Charge transfer with four strictly correlated electrons on 9 sites of a square lattice

A finite lattice model has four electrons, at most one per site. The sites are A (0,0), B (1,0), C (5,0), D (4,2), E (5,2), F (6,2), G (4,3), H (5,3), J (7,3). The gate-screened pair energy 100(1/r − 1/√(r² + 9)) is rounded to w = 68, 41, 22, 18, 10, 9, 6, 5, 4, 4, 3, 2, 2, 2, 1, 1 at squared distances r² = 1, 2, 4, 5, 9, 10, 13, 16, 18, 20, 25, 29, 34, 40, 45, 58. For 0 ≤ x ≤ 0.7 the mean occupations are ρ = A 1 − x, B 1 − x, C 0.3 + x, D 0.4, E 0.3, F 0.2 + x, G 0.3, H 0.3, J 0.2. A plan is a mixture of configurations (lists of occupied sites) with these means, and V(x) is the least mean repulsion of any plan.

The pair energies are
   B C  D  E  F  G  H  J
A 68 3  4  2  2  3  2  1
B    5  6  4  2  4  3  1
C      18 22 18  9 10  6
D         68 22 68 41  9
E            68 41 68 18
F               18 41 41
G                  68 10
H                     22

Lower bounds. For a potential u on the sites, let c be the least of repulsion minus summed u over the 126 configurations. Averaging over a plan gives V(x) ≥ c + Σ u_i ρ_i(x), a line of slope u_C + u_F − u_A − u_B. Each u below is optimal at the stated x, and a configuration that attains c is in brackets.
1. At x = 0, u = (49, 52, 4, 37, 42, 15, 28, 35, 0) has c = 91 − 140 = −49 (ABCH) and Σuρ = 151.5 − 82x, so V ≥ 102.5 − 82x.
2. At x = 0.7, u = (0, 4, 42, 75, 123, 116, 60, 83, 47) has c = 67 − 233 = −166 (ACDF) and Σuρ = 159 + 154x, so V ≥ −7 + 154x.
3. Lines 1 and 2 cross at x ≈ 0.46, where u = (40, 43, 6, 42, 67, 40, 28, 51, 0) has c = 104 − 165 = −61 (ABDF) and Σuρ = 153.4 − 37x, so V ≥ 92.4 − 37x.
4. Lines 1 and 3 cross at x ≈ 0.22, where u = (47, 50, 8, 37, 62, 35, 28, 51, 0) has c = 91 − 156 = −65 (ABCH) and Σuρ = 163.5 − 54x, so V ≥ 98.5 − 54x.
5. Lines 2 and 3 cross at x ≈ 0.52, where u = (0, 3, 32, 68, 113, 86, 54, 77, 26) has c = 67 − 186 = −119 (ACDF) and Σuρ = 135.4 + 115x, so V ≥ 16.4 + 115x.
6. Lines 1 and 4 cross at x ≈ 0.14, where u = (44, 48, 3, 35, 46, 21, 28, 40, 0) has c = 91 − 135 = −44 (ABCH) and Σuρ = 145.3 − 68x, so V ≥ 101.3 − 68x.
7. Lines 3 and 4 cross at x ≈ 0.36, where u = (44, 47, 5, 37, 62, 35, 28, 51, 0) has c = 104 − 163 = −59 (ABDF) and Σuρ = 156.6 − 51x, so V ≥ 97.6 − 51x.
8. Lines 1 and 6 cross at x ≈ 0.09, where u = (47, 50, 4, 37, 44, 17, 28, 37, 0) has c = 91 − 138 = −47 (ABCH) and Σuρ = 149.1 − 76x, so V ≥ 102.1 − 76x.
9. Lines 3 and 7 cross at x ≈ 0.37, where u = (40, 43, 5, 41, 66, 39, 28, 51, 0) has c = 104 − 163 = −59 (ABDF) and Σuρ = 152.2 − 39x, so V ≥ 93.2 − 39x.

Upper bounds. At both ends, and wherever the highest line changes, a plan attains it:
x = 0: 0.3 ABCH + 0.3 ABEG + 0.2 ABDF + 0.2 ABDJ costs 0.3·91 + 0.3·122 + 0.2·104 + 0.2·89 = 102.5.
Lines 1 and 8, x = 0.4/6 = 1/15: 4/15 ABDF + 7/30 ABCH + 7/30 ABEG + 1/15 ABDH + 1/15 ABEJ + 1/15 ACDJ + 1/15 BCGJ costs (4/15)·104 + (7/30)·91 + (7/30)·122 + (1/15)·124 + (1/15)·94 + (1/15)·41 + (1/15)·35 = 2911/30.
Lines 8 and 6, x = 0.8/8 = 0.1: 0.3 ABDF + 0.2 ABCH + 0.2 ABEG + 0.1 ABEJ + 0.1 ACDH + 0.1 BCGJ costs 0.3·104 + 0.2·91 + 0.2·122 + 0.1·94 + 0.1·78 + 0.1·35 = 94.5.
Lines 6 and 4, x = 2.8/14 = 0.2: 0.2 ABDF + 0.2 ABEJ + 0.2 ACDH + 0.2 BCFG + 0.1 ABCH + 0.1 ABEG costs 0.2·104 + 0.2·94 + 0.2·78 + 0.2·56 + 0.1·91 + 0.1·122 = 87.7.
Lines 4 and 7, x = 0.9/3 = 0.3: 0.2 ABDF + 0.2 ABEJ + 0.2 ACDH + 0.2 BCFG + 0.1 ACEG + 0.1 BCFH costs 0.2·104 + 0.2·94 + 0.2·78 + 0.2·56 + 0.1·80 + 0.1·79 = 82.3.
Lines 7 and 9, x = 4.4/12 = 11/30: 4/15 ABDF + 1/6 BCFH + 2/15 ACDH + 2/15 ACEJ + 2/15 BCFG + 0.1 ACEG + 1/15 BEGJ costs (4/15)·104 + (1/6)·79 + (2/15)·78 + (2/15)·52 + (2/15)·56 + 0.1·80 + (1/15)·78 = 78.9.
Lines 9 and 3, x = 0.8/2 = 0.4: 0.2 ABDF + 0.2 ACEJ + 0.2 BCFG + 0.1 ACDH + 0.1 ACEG + 0.1 BCFH + 0.1 BDFH costs 0.2·104 + 0.2·52 + 0.2·56 + 0.1·78 + 0.1·80 + 0.1·79 + 0.1·115 = 77.6.
Lines 3 and 5, x = 76/152 = 0.5: 0.2 ACDF + 0.2 ACEJ + 0.2 BCFG + 0.2 BDFH + 0.1 ACEG + 0.1 BCFH costs 0.2·67 + 0.2·52 + 0.2·56 + 0.2·115 + 0.1·80 + 0.1·79 = 73.9.
Lines 5 and 2, x = 23.4/39 = 0.6: 0.4 ACDF + 0.3 BCFH + 0.2 CEGJ + 0.1 BEFG costs 0.4·67 + 0.3·79 + 0.2·106 + 0.1·137 = 85.4.
x = 0.7: 0.2 ACEF + 0.2 BCFG + 0.2 CDFH + 0.1 ACDF + 0.1 BCFH + 0.1 CDFJ + 0.1 CEGJ costs 0.2·115 + 0.2·56 + 0.2·150 + 0.1·67 + 0.1·79 + 0.1·114 + 0.1·106 = 100.8.
Mixing neighbouring plans attains it in between, so V is exact throughout. Its greatest sag below its end-to-end chord is 27.39, and relative to that the largest gap was 39% with 2 lines, 11% with 3 or 4, 2.9% with 5, 0.64% with 6, 0.42% with 7 and 0.21% with 8.

At a kink two potentials are optimal, so their difference stops a combination of counts n from fluctuating:
x | slope | in every optimal plan
1/15 | −82 → −76 | n(EFH) − n(AB) = −1
0.1 | −76 → −68 | 6n(F) + 5n(H) + 4n(E) + 2n(GJ) + n(C) − n(A) = 5, and also n(CEF) = 1
0.2 | −68 → −54 | 16n(E) + 14n(F) + 11n(H) + 5n(C) + 3n(A) + 2n(BD) = 21, and also n(EFH) = 1
0.3 | −54 → −51 | n(ABC) = 2
11/30 | −51 → −39 | n(DEF) − n(AB) = 0
0.4 | −39 → −37 | n(CDEF) = 2
0.5 | −37 → 115 | 10n(EF) − 33n(AB) = −23
0.6 | 115 → 154 | 24n(F) + 15n(J) + 4n(CE) + n(D) − 5n(B) − 6n(A) = 23, and also n(FJ) = 1
For any bias b between −37 and 115, V(x) − bx is least at x = 0.5.